Completing the square for HeH₄⁵⁺ as an evenly spaced chain

Nuclei 1–5, of charges 1, 1, 2, 1, 1, are fixed on the z axis at 0, 0.5, 1, 1.5 and 2. An electron in ℝ³, at distances r₁, …, r₅ from them, has H = −½Δ − 1/r₁ − 1/r₂ − 2/r₃ − 1/r₄ − 1/r₅ in atomic units. We bound its ground energy E from below by an inequality that holds point by point.

Bounds are rounded outwards (lower ones down, upper ones up). Gaps, and the percentages of them closed, come from the printed numbers.

For any real vector field F, ‖∇ψ + Fψ‖² ≥ 0 shows that E is at least the infimum of W = V + ½div F − ½|F|², V being H's potential. With unit vectors uᵢ pointing away from the nuclei, div uᵢ = 2/rᵢ. So F = u₁ + u₂ + 2u₃ + u₄ + u₅ cancels V exactly, but reaches |F| = 6 far away and proves only E ≥ −18.

The point group D∞h makes the sites within {1,5} and {2,4} equivalent. The distances are
site | to 1 | to 2 | to 3 | to 4 | to 5
1 | 0 | 0.5 | 1 | 1.5 | 2
2 | 0.5 | 0 | 0.5 | 1 | 1.5
3 | 1 | 0.5 | 0 | 0.5 | 1

Keep those cusps but let F = Σ fᵢuᵢ weaken with tᵢ = rᵢ/(rᵢ + 0.8). Then V + ½div F = Σ [(fᵢ − Zᵢ)/rᵢ + ½uᵢ·∇fᵢ], Zᵢ being the charges. Tuning the coefficients, and then searching among round ones nearby, gives
f₁ = 1 − 2.5t₁² − 3t₁t₂ − 0.5t₁t₃ − t₁t₄ + 2t₁t₅,
f₂ = 1 − 4t₂ − t₂² + t₂t₁ + 3t₂t₃ − 0.5t₂t₄ − 0.5t₂t₅,
f₃ = 2 − t₃ + 1.5t₃² + 1.5t₃(t₁+t₅) + 4t₃(t₂+t₄),
and the others by symmetry. Far away every t is 1, so Σ fᵢ = 2×(−4) + 2×(−1) + 13.5 = 3.5 and W = −6.125. At some nearer points, in floating point, with W from the two rounded columns before it:
point | all tᵢ | all fᵢ | V + ½div F | ½F² | W
midway 1–2 | 0.24 0.24 0.48 0.61 0.69 | 0.81 0.24 4.18 −0.65 −1.44 | −4.825 | 1.152 | −5.977
midway 2–3 | 0.48 0.24 0.24 0.48 0.61 | 0.37 0.15 2.93 −0.70 −0.44 | −5.836 | 0.801 | −6.637
0.8 beyond 1, seen from the centroid | 0.50 0.62 0.69 0.74 0.78 | −0.32 −0.73 7.12 −0.82 −2.22 | −2.096 | 4.609 | −6.705
0.8 beyond 2, seen from the centroid | 0.27 0.50 0.62 0.69 0.74 | 0.54 −0.54 5.85 −0.72 −2.11 | −2.680 | 4.541 | −7.221
At a nucleus W stays finite, but can depend on the direction of approach: −5.75 ± 0.30 at 1, −7.48 ± 0.06 at 2 and −7.19 at 3. The lowest value that a search finds is −7.555, at the distances 1.4, 0.98, 0.56, 0.42, 0.73 from the nuclei. Points prove nothing between them, so interval arithmetic covers space, up to symmetry, with about 4000 boxes, and proves W ≥ −7.56 in all of them and beyond. Hence E ≥ −7.56.

W is concave in the coefficients, so tuning them is a convex problem. The proved floors below come from unrounded coefficients, tuned with a penalty on their size and a margin far away to spare boxes; the last column is the optimum without those, on sample points and uncertified. If ten million boxes give no proof, the penalty is raised, and the table counts only the last try. Gaps are measured from the top of −7.3210 ≤ E ≤ −7.3188, which 20 Sturmian shells give in 0.1 s.
terms in fᵢ | coefficients | E ≥ | gap/(−E) | boxes | time | optimum
tᵢ | 3 | −8.19 | 12% | 1000 | 0.2 s | −8.18
up to tᵢ² | 6 | −7.9 | 7.9% | 7000 | 0.2 s | −7.89
up to tᵢ⁴ | 12 | −7.55 | 3.2% | 50000 | 0.3 s | −7.54
up to tᵢ², tᵢtⱼ | 16 | −7.384 | 0.89% | 80000 | 0.6 s | −7.349
up to tᵢ³, tᵢtⱼ | 19 | −7.342 | 0.32% | 100000 | 0.9 s | −7.335
up to tᵢ⁴, tᵢtⱼ, tᵢ²tⱼ, tᵢtⱼ² | 42 | −7.3283 | 0.13% | 300000 | 2.5 s | −7.3210

From the optimum −7.89, two more powers of tᵢ close 61% of the gap, and the products tᵢtⱼ instead close 95%. Leaving out one product and its symmetric partners lowers the optimum −7.349 to −7.400 for t₁t₃ (1 apart), −7.393 for t₂t₃ (0.5 apart), −7.383 for t₁t₂ (0.5 apart) and −7.362 for t₁t₄ (1.5 apart), but widens the fourth row's optimal gap by under a fifth for t₁t₅ (2 apart) or t₂t₄ (1 apart).